When does a Dirac level dive? Critical couplings of the softened and screened field 1/(1 + r)²

In the continuum in three dimensions (ħ = c = 1, unit mass), the radial Dirac equations are G′ + κG/r = (1 + E − V)F and F′ − κF/r = (1 − E + V)G. Here V = −ζf, with f = 1/(1 + r)². For κ = −1, 1 and −2, bound the ζ at which the lowest level reaches the lower continuum, E = −1. Errors are relative to that ζ.

Bounds are rounded outwards (lower ones down, upper ones up). Errors come from the printed numbers.

At E = −1, eliminating F leaves the form ∫[(G′ + κG/r)²/(ζf) + (2 − ζf)G²] dr, which is positive until the level dives. Completing the square with any y(r) gives ζ ≥ inf L, where L = (2 + y′ − 2κy/r)/((1 + y²)f). Setting the form to zero for a trial G, with averages in G², gives ζ ≤ (1 + √(1 + PK))/P, with P = ⟨f⟩ and K = ⟨(G′/G + κ/r)²/f⟩. From a simple start, and with coefficients from convex optimization, each step adds the term that does best and can be rounded and proved in interval arithmetic, with near ties going to the shorter formula. A few of the others, picked by rank, are compared with it, using unrounded and uncertified optima. The tables give L at a few radii, the lower bound's error, and the time to round and prove it. Errors are measured from the middle of a validated node count's interval.

Take κ = −1.
1. With y = 0.7, L = (2 + 1.4/r)/(1.49f) ≥ 7.21, tightest at r ≈ 0.44.
2. Adding ln(1 + r) removes 97% of the error. That gain would be 99% as large with 1/(2 + r) and 60% with r/(0.04 + r²). With y = 0.08 + 1.533 ln(1 + r), y′ + 2y/r = 0.16/r + 1.533(2 ln(1 + r)/r + 1/(1 + r)) and L ≥ 8.755, tightest at r ≈ 0.23 and 0.86.
3. Adding r e^(−5r) removes 59% of the error. That gain would be 99% as large with r/(4 + r²) and 20% with e^(−20r). The constant drops out. With y = 1.657 ln(1 + r) + 0.61r e^(−5r), y′ + 2y/r = 1.657(2 ln(1 + r)/r + 1/(1 + r)) + 0.61(3 − 5r)e^(−5r) and L ≥ 8.788, tightest at r ≈ 0.30 and 1.1.
A node count gives 8.8107 < ζ < 8.8108.
step | L(0.08) | L(0.24) | L(0.48) | L(0.87) | L(2) | error | time
1 | 15.26 | 8.08 | 7.23 | 8.47 | 16.31 | 18% | 10 ms
2 | 9.393 | 8.756 | 8.789 | 8.755 | 9.356 | 0.63% | 40 ms
3 | 8.854 | 8.795 | 8.808 | 8.800 | 9.122 | 0.26% | 80 ms
G = r e^(−2.6r) has P ≈ 0.450718 and K = ⟨2.6²/f⟩ = 17.56, so ζ ≤ 8.844 (0.38%).

Take κ = 1.
1. With y = −0.7, L = (2 + 1.4/r)/(1.49f) ≥ 7.2, tightest at r ≈ 0.44.
2. Adding 1/√r removes 93% of the error. That gain would be 96% as large with 1/(0.2 + r). With y = 1.3 − 1.286/√r, y′ − 2y/r = −2.6/r + 3.215/r^(3/2) and L ≥ 10.31, tightest at r ≈ 0.21 and 0.78.
3. Adding r e^(−2r) removes 40% of the error. That gain would be 82% as large with e^(−5r). With y = 1.45 − 1.28/√r − 0.77r e^(−2r), y′ − 2y/r = −2.9/r + 3.2/r^(3/2) + 0.77(1 + 2r)e^(−2r) and L ≥ 10.4, tightest at r ≈ 0.29 and 0.94.
A node count gives 10.53223 < ζ < 10.53224.
step | L(0.08) | L(0.23) | L(0.46) | L(0.84) | L(2) | error | time
1 | 15.3 | 8.2 | 7.2 | 8.3 | 16.3 | 32% | 10 ms
2 | 11.28 | 10.32 | 10.46 | 10.32 | 14.34 | 2.1% | 70 ms
3 | 11.67 | 10.43 | 10.45 | 10.41 | 12.44 | 1.3% | 0.2 s
G = r² e^(−3.4r) has P ≈ 0.366101 and K = ⟨(3/r − 3.4)²/f⟩ = 19.86, so ζ ≤ 10.587 (0.52%). G = r^(7/2) e^(−9.4√r) has P ≈ 0.360744 and K = ⟨(4.5/r − 4.7/√r)²/f⟩ = 64840823/3412500 ≈ 19.0010, so ζ ≤ 10.5410 (0.083%).

Take κ = −2.
1. With y = 0.8, L = (2 + 3.2/r)/(1.64f) ≥ 11.4, tightest at r ≈ 0.58.
2. Adding ln(1 + r) removes 98% of the error. That gain would be 99% as large with e^(−0.5r). With y = 0.076 + 1.469 ln(1 + r), y′ + 4y/r = 0.304/r + 1.469(4 ln(1 + r)/r + 1/(1 + r)) and L ≥ 12.93, tightest at r ≈ 0.30 and 0.83.
3. Adding r/(4 + r²) removes 78% of the error. That gain would be 52% as large with r e^(−5r). With y = 0.057 + 2.05 ln(1 + r) − 1.822r/(4 + r²), y′ + 4y/r = 0.228/r + 8.2 ln(1 + r)/r + 2.05/(1 + r) − 1.822(20 + 3r²)/(4 + r²)² and L ≥ 12.9601, tightest at r ≈ 0.30 and 0.76.
A node count gives 12.96837 < ζ < 12.96838.
step | L(0.2) | L(0.35) | L(0.6) | L(0.96) | L(2) | error | time
1 | 15.8 | 12.4 | 11.4 | 12.5 | 19.8 | 12% | 8 ms
2 | 13.007 | 12.937 | 12.946 | 12.939 | 13.701 | 0.30% | 30 ms
3 | 13.0034 | 12.9624 | 12.9631 | 12.9640 | 12.9656 | 0.064% | 80 ms
G = r² e^(−3.7r) has P ≈ 0.389017 and K = ⟨3.7²/f⟩ = 39.69, so ζ ≤ 12.994 (0.20%). G = r⁴ e^(−11√r) has P ≈ 0.379433 and K = ⟨(2/r − 5.5/√r)²/f⟩ = 12763/336 ≈ 37.9851, so ζ ≤ 12.983 (0.11%).

The local and trial bounds alone prove that κ = −1 dives before κ = 1, and prove that κ = 1 dives before κ = −2.